Bounding H² instead of H: six Majorana fermions with seven couplings

The γᵢ are Hermitian, with γᵢγⱼ + γⱼγᵢ = 2δᵢⱼ, and act on 8 states, of both fermion parities. A string is a Hermitian product such as iγ₁γ₂, and squares to 1. Enclose the lowest eigenvalue E₀ of
  (a) H = 2iγ₂γ₃ − γ₁γ₂γ₃γ₅ − γ₁γ₂γ₃γ₆ − γ₁γ₂γ₄γ₅ + 2γ₁γ₃γ₄γ₆ − γ₁γ₃γ₅γ₆ − γ₂γ₃γ₅γ₆
  (b) H = −3iγ₂γ₃ + 4γ₁γ₂γ₃γ₅ + 2γ₁γ₂γ₃γ₆ − 4γ₁γ₂γ₄γ₅ + 2γ₁γ₃γ₄γ₆ − 4γ₁γ₃γ₅γ₆ − 2γ₂γ₃γ₅γ₆

Bounds are rounded outwards (lower ones down, upper ones up). Percentages come from the rounded numbers as printed.

(a) A sum Σ aP of mutually anticommuting strings squares to Σ a², so it is at least −√(Σ a²). Splitting the terms into such groups,
  2iγ₂γ₃ + 2γ₁γ₃γ₄γ₆ − γ₁γ₃γ₅γ₆ ≥ −√(4 + 4 + 1) = −3
  −γ₁γ₂γ₃γ₅ − γ₁γ₂γ₃γ₆ − γ₂γ₃γ₅γ₆ ≥ −√(1 + 1 + 1) = −√3
  −γ₁γ₂γ₄γ₅ ≥ −1
and E₀ ≥ −4 − √3 ≥ −5.7321.

In H², only commuting pairs leave cross terms:
  2(2iγ₂γ₃)(−γ₁γ₂γ₃γ₅) = 4iγ₁γ₅
  2(2iγ₂γ₃)(−γ₁γ₂γ₃γ₆) = 4iγ₁γ₆
  2(2iγ₂γ₃)(−γ₂γ₃γ₅γ₆) = 4iγ₅γ₆
  2(−γ₁γ₂γ₃γ₅)(2γ₁γ₃γ₄γ₆) = 4γ₂γ₄γ₅γ₆
  2(−γ₁γ₂γ₃γ₆)(−γ₁γ₂γ₄γ₅) = −2γ₃γ₄γ₅γ₆
  2(−γ₁γ₂γ₄γ₅)(2γ₁γ₃γ₄γ₆) = −4γ₂γ₃γ₅γ₆
  2(−γ₁γ₂γ₄γ₅)(−γ₁γ₃γ₅γ₆) = −2γ₂γ₃γ₄γ₆
  2(−γ₁γ₂γ₄γ₅)(−γ₂γ₃γ₅γ₆) = 2γ₁γ₃γ₄γ₆
  2(2γ₁γ₃γ₄γ₆)(−γ₂γ₃γ₅γ₆) = −4γ₁γ₂γ₄γ₅
So H² = 13 + 4iγ₁γ₅ + 4iγ₁γ₆ + 4iγ₅γ₆ + 4γ₂γ₄γ₅γ₆ − 2γ₃γ₄γ₅γ₆ − 4γ₂γ₃γ₅γ₆ − 2γ₂γ₃γ₄γ₆ + 2γ₁γ₃γ₄γ₆ − 4γ₁γ₂γ₄γ₅. Shifting H cancels γ₂γ₃γ₅γ₆ and γ₁γ₂γ₄γ₅: (H − 2)² = 17 + 4iγ₁γ₅ + 4iγ₁γ₆ + 4iγ₅γ₆ − 8iγ₂γ₃ + 4γ₂γ₄γ₅γ₆ + 4γ₁γ₂γ₃γ₅ − 2γ₃γ₄γ₅γ₆ + 4γ₁γ₂γ₃γ₆ − 2γ₂γ₃γ₄γ₆ − 6γ₁γ₃γ₄γ₆ + 4γ₁γ₃γ₅γ₆.

Grouping again,
  −8iγ₂γ₃ − 6γ₁γ₃γ₄γ₆ + 4γ₁γ₃γ₅γ₆ − 2γ₃γ₄γ₅γ₆ ≤ √(64 + 36 + 16 + 4) = 2√30
  4iγ₁γ₅ + 4iγ₁γ₆ + 4γ₂γ₄γ₅γ₆ ≤ √(16 + 16 + 16) = 4√3
  4γ₁γ₂γ₃γ₅ + 4γ₁γ₂γ₃γ₆ + 4iγ₅γ₆ ≤ √(16 + 16 + 16) = 4√3
  −2γ₂γ₃γ₄γ₆ ≤ 2
Thus (H − 2)² ≤ 19 + 8√3 + 2√30 and E₀ ≥ −4.619.

For an upper bound, start from the uniform mixture with iγ₂γ₃ = −1, iγ₁γ₅ = 1. With c = cos θ and s = sin θ, U = exp(iθG/2) has U†PU = cP + i·sPG if P anticommutes with G. Apply U in turn for
  G = γ₁γ₂γ₄γ₆, c₁ = 21/29, s₁ = −20/29
  G = iγ₅γ₆, c₂ = 12/13, s₂ = 5/13
  G = iγ₂γ₆, c₃ = 24/25, s₃ = 7/25
  G = γ₁γ₃γ₄γ₅, c₄ = 40/41, s₄ = −9/41
Only products of the fixed strings have nonzero means in the starting state, so ⟨iγ₂γ₃⟩ = −c₁c₃c₄ = −4032/5945, ⟨γ₁γ₂γ₃γ₅⟩ = c₂c₃c₄ = 2304/2665, ⟨γ₁γ₂γ₃γ₆⟩ = s₂ = 5/13, ⟨γ₁γ₂γ₄γ₅⟩ = −c₁c₃s₄ = 4536/29725, ⟨γ₁γ₃γ₄γ₆⟩ = s₁c₂c₃c₄ = −9216/15457, ⟨γ₁γ₃γ₅γ₆⟩ = c₂s₃c₄ = 672/2665, ⟨γ₂γ₃γ₅γ₆⟩ = 0. This gives ⟨H⟩ = 2·(−4032/5945) − 2304/2665 − 5/13 − 4536/29725 + 2·(−9216/15457) − 672/2665 ≤ −4.2028.

Hence −4.619 ≤ E₀ ≤ −4.2028, a gap of 9.9% of the trial energy's depth below the spectrum's mean (at 0). Numerically (uncertified) E₀ ≈ −4.4962, so the upper bound has 70% of the slack.

(b) Grouping the terms,
  −3iγ₂γ₃ − 4γ₁γ₂γ₄γ₅ ≥ −√(9 + 16) = −5
  4γ₁γ₂γ₃γ₅ + 2γ₁γ₂γ₃γ₆ − 4γ₁γ₃γ₅γ₆ − 2γ₂γ₃γ₅γ₆ ≥ −√(16 + 4 + 16 + 4) = −2√10
  2γ₁γ₃γ₄γ₆ ≥ −2
and E₀ ≥ −7 − 2√10 ≥ −13.3246.

The cross terms are
  2(−3iγ₂γ₃)(4γ₁γ₂γ₃γ₅) = 24iγ₁γ₅
  2(−3iγ₂γ₃)(2γ₁γ₂γ₃γ₆) = 12iγ₁γ₆
  2(−3iγ₂γ₃)(−2γ₂γ₃γ₅γ₆) = −12iγ₅γ₆
  2(4γ₁γ₂γ₃γ₅)(2γ₁γ₃γ₄γ₆) = −16γ₂γ₄γ₅γ₆
  2(2γ₁γ₂γ₃γ₆)(−4γ₁γ₂γ₄γ₅) = 16γ₃γ₄γ₅γ₆
  2(−4γ₁γ₂γ₄γ₅)(2γ₁γ₃γ₄γ₆) = −16γ₂γ₃γ₅γ₆
  2(−4γ₁γ₂γ₄γ₅)(−4γ₁γ₃γ₅γ₆) = −32γ₂γ₃γ₄γ₆
  2(−4γ₁γ₂γ₄γ₅)(−2γ₂γ₃γ₅γ₆) = 16γ₁γ₃γ₄γ₆
  2(2γ₁γ₃γ₄γ₆)(−2γ₂γ₃γ₅γ₆) = −8γ₁γ₂γ₄γ₅
So H² = 69 + 24iγ₁γ₅ + 12iγ₁γ₆ − 12iγ₅γ₆ − 16γ₂γ₄γ₅γ₆ + 16γ₃γ₄γ₅γ₆ − 16γ₂γ₃γ₅γ₆ − 32γ₂γ₃γ₄γ₆ + 16γ₁γ₃γ₄γ₆ − 8γ₁γ₂γ₄γ₅. Shifting H cancels γ₂γ₃γ₅γ₆ and γ₁γ₃γ₄γ₆: (H − 4)² = 85 + 24iγ₁γ₅ + 12iγ₁γ₆ − 12iγ₅γ₆ + 24iγ₂γ₃ − 16γ₂γ₄γ₅γ₆ − 32γ₁γ₂γ₃γ₅ + 16γ₃γ₄γ₅γ₆ − 16γ₁γ₂γ₃γ₆ − 32γ₂γ₃γ₄γ₆ + 24γ₁γ₂γ₄γ₅ + 32γ₁γ₃γ₅γ₆.

Grouping again,
  24iγ₂γ₃ + 24γ₁γ₂γ₄γ₅ ≤ √(576 + 576) = 24√2
  24iγ₁γ₅ − 12iγ₅γ₆ ≤ √(576 + 144) = 12√5
  −32γ₁γ₂γ₃γ₅ − 16γ₁γ₂γ₃γ₆ + 32γ₁γ₃γ₅γ₆ ≤ √(1024 + 256 + 1024) = 48
  12iγ₁γ₆ − 32γ₂γ₃γ₄γ₆ − 16γ₂γ₄γ₅γ₆ + 16γ₃γ₄γ₅γ₆ ≤ √(144 + 1024 + 256 + 256) = 4√105
Thus (H − 4)² ≤ 133 + 24√2 + 12√5 + 4√105 and E₀ ≥ −11.322.

For an upper bound, start from the uniform mixture with γ₁γ₂γ₄γ₅ = γ₁γ₃γ₅γ₆ = 1. Apply U in turn for
  G = iγ₃γ₄, c₁ = 15/17, s₁ = 8/17
  G = iγ₂γ₅, c₂ = 15/17, s₂ = −8/17
  G = γ₁γ₃γ₄γ₅, c₃ = 24/25, s₃ = −7/25
Then ⟨iγ₂γ₃⟩ = −c₁s₃ = 21/85, ⟨γ₁γ₂γ₃γ₅⟩ = −s₁c₃ = −192/425, ⟨γ₁γ₂γ₃γ₆⟩ = c₁s₂ = −120/289, ⟨γ₁γ₂γ₄γ₅⟩ = c₁c₃ = 72/85, ⟨γ₁γ₃γ₄γ₆⟩ = ⟨γ₂γ₃γ₅γ₆⟩ = 0, ⟨γ₁γ₃γ₅γ₆⟩ = c₁c₂c₃ = 216/289. This gives ⟨H⟩ = −3·(21/85) + 4·(−192/425) + 2·(−120/289) − 4·(72/85) − 4·(216/289) ≤ −9.7565.

Hence −11.322 ≤ E₀ ≤ −9.7565, a gap of 16% of the trial energy's depth below the spectrum's mean (at 0). Numerically E₀ ≈ −11.1593, so the upper bound has 90% of the slack.